Moments of a positive wave function for a sextic potential in four dimensions

(a) A particle in four dimensions has H = −∇² + V with V = r⁶ + 2r⁴ − 4r² (ħ²/2m = 1). E₀ is its lowest energy. Enclose E₀ by the method of Handy and Bessis, with no trial state.
(b) E₀ is its lowest energy with angular momentum ℓ = 1. The rest is as in (a).
(c) E₀ is its lowest energy with angular momentum ℓ = 3. The rest is as in (a).

Bounds are rounded outwards (lower ones down, upper ones up). Gaps and percentages come from the rounded numbers as printed.

(a) The ground state has no node, so work among radial states. Here ∇²ψ = ψ″ + 3ψ′/r, with weight r³.

The lowest eigenfunction ψ is positive, so μₙ = (r²ⁿ e^(−r⁴/4 − r²/2), ψ) are moments of a positive measure; set μ₀ = 1. Moving H onto the test function gives Eμₙ = (H(r²ⁿ e^(−r⁴/4 − r²/2)), ψ), which fixes each next moment.

Eμ₀ = 4μ₀ + μ₁ gives μ₁ = E − 4. Now μ₁ ≥ 0, that is E ≥ 4.

Eμ₁ = −8μ₀ + 8μ₁ + 5μ₂ gives μ₂ = (E² − 12E + 40)/5. By Cauchy–Schwarz, μ₀μ₂ − μ₁² ≥ 0, that is −E² + 7E − 10 ≥ 0. Its real zeros are near 2.00 and 5.0000. It is negative for E ≥ 5.01, so E₀ < 5.01.

Eμ₂ = −24μ₁ + 12μ₂ + 9μ₃ gives μ₃ = (E³ − 24E² + 304E − 960)/45. By Cauchy–Schwarz, μ₁μ₃ − μ₂² ≥ 0, that is −E⁴ + 19E³ − 4E² − 560E + 1200 ≥ 0. Its real zeros are near −5.54, 2.62, 4.83519 and 17.1. It is negative on [4, 4.835], so E₀ > 4.835.

Eμ₃ = −48μ₂ + 16μ₃ + 13μ₄ gives μ₄ = (E⁴ − 40E³ + 1120E² − 11008E + 32640)/585. By Cauchy–Schwarz, μ₂μ₄ − μ₃² ≥ 0, that is −E⁶ + 39E⁵ − 158E⁴ − 4944E³ + 21344E² + 24960E − 57600 ≥ 0. Its real zeros are near −10.2, −1.87, 1.30, 4.90748, 16.7 and 28.1. It is negative on [4.908, 5.01], so E₀ < 4.908.

So 4.835 ≤ E₀ ≤ 4.908, a gap of 1.1% of the zero-point energy (6.36). Numerically (uncertified) E₀ ≈ 4.8829. On the same scale the lower bounds 4.000 and 4.835 miss it by 14% and 0.75%, and the upper bounds 5.010 and 4.908 by 2.0% and 0.39%.

(b) Writing ψ = rYf(r), with Y a spherical harmonic, makes f a radial function in 6 dimensions, with ∇²f = f″ + 5f′/r and weight r⁵.

The lowest eigenfunction f is positive, so μₙ = (r²ⁿ e^(−r⁴/4 − r²/2), f) are moments of a positive measure; set μ₀ = 1. Moving H onto the test function gives Eμₙ = (H(r²ⁿ e^(−r⁴/4 − r²/2)), f), which fixes each next moment.

Eμ₀ = 6μ₀ + 3μ₁ gives μ₁ = (E − 6)/3. Now μ₁ ≥ 0, that is E ≥ 6.

Eμ₁ = −12μ₀ + 10μ₁ + 7μ₂ gives μ₂ = (E² − 16E + 96)/21. By Cauchy–Schwarz, μ₀μ₂ − μ₁² ≥ 0, that is −E² + 9E + 9 ≥ 0. Its real zeros are near −0.908 and 9.9083. It is negative for E ≥ 9.91, so E₀ < 9.91.

Eμ₂ = −32μ₁ + 14μ₂ + 11μ₃ gives μ₃ = (E³ − 30E² + 544E − 2688)/231. By Cauchy–Schwarz, μ₁μ₃ − μ₂² ≥ 0, that is −E⁴ + 25E³ + 35E² − 1968E + 2880 ≥ 0. Its real zeros are near −8.78, 1.55, 9.1790 and 23.0. It is negative on [6, 9.17], so E₀ > 9.17.

Eμ₃ = −60μ₂ + 18μ₃ + 15μ₄ gives μ₄ = (E⁴ − 48E³ + 1744E² − 23040E + 111744)/3465. By Cauchy–Schwarz, μ₂μ₄ − μ₃² ≥ 0, that is −E⁶ + 49E⁵ − 283E⁴ − 10208E³ + 66912E² − 32256E + 2405376 ≥ 0. Its real zeros are near −13.9, 9.6406, 22.7 and 32.8. It is negative on [9.65, 9.91], so E₀ < 9.65.

So 9.17 ≤ E₀ ≤ 9.65, a gap of 4.4% of the height above the bottom of the well (10.9). Numerically (uncertified) E₀ ≈ 9.450. On the same scale the lower bounds 6.00 and 9.17 miss it by 32% and 2.6%, and the upper bounds 9.91 and 9.65 by 4.2% and 1.8%.

(c) Writing ψ = r³Yf(r), with Y a spherical harmonic, makes f a radial function in 10 dimensions, with ∇²f = f″ + 9f′/r and weight r⁹.

Eμ₀ = 10μ₀ + 7μ₁ gives μ₁ = (E − 10)/7. Now μ₁ ≥ 0, that is E ≥ 10.

Eμ₁ = −20μ₀ + 14μ₁ + 11μ₂ gives μ₂ = (E² − 24E + 280)/77. By Cauchy–Schwarz, μ₀μ₂ − μ₁² ≥ 0, that is −E² + 13E + 215 ≥ 0. Its real zeros are near −9.54 and 22.539. It is negative for E ≥ 22.6, so E₀ < 22.6.

Eμ₂ = −48μ₁ + 18μ₂ + 15μ₃ gives μ₃ = (E³ − 42E² + 1240E − 10320)/1155. By Cauchy–Schwarz, μ₁μ₃ − μ₂² ≥ 0, that is −E⁴ + 37E³ + 305E² − 12080E − 10200 ≥ 0. Its real zeros are near −17.6, −0.829, 19.502 and 35.9. It is negative on [10, 19.5], so E₀ > 19.5.

So 19.5 ≤ E₀ ≤ 22.6, a gap of 14% of the height above the bottom of the well (22.5). Numerically (uncertified) E₀ ≈ 21.06. On the same scale the lower bounds 10.0 and 19.5 miss it by 49% and 6.9%, and the upper by 6.8%.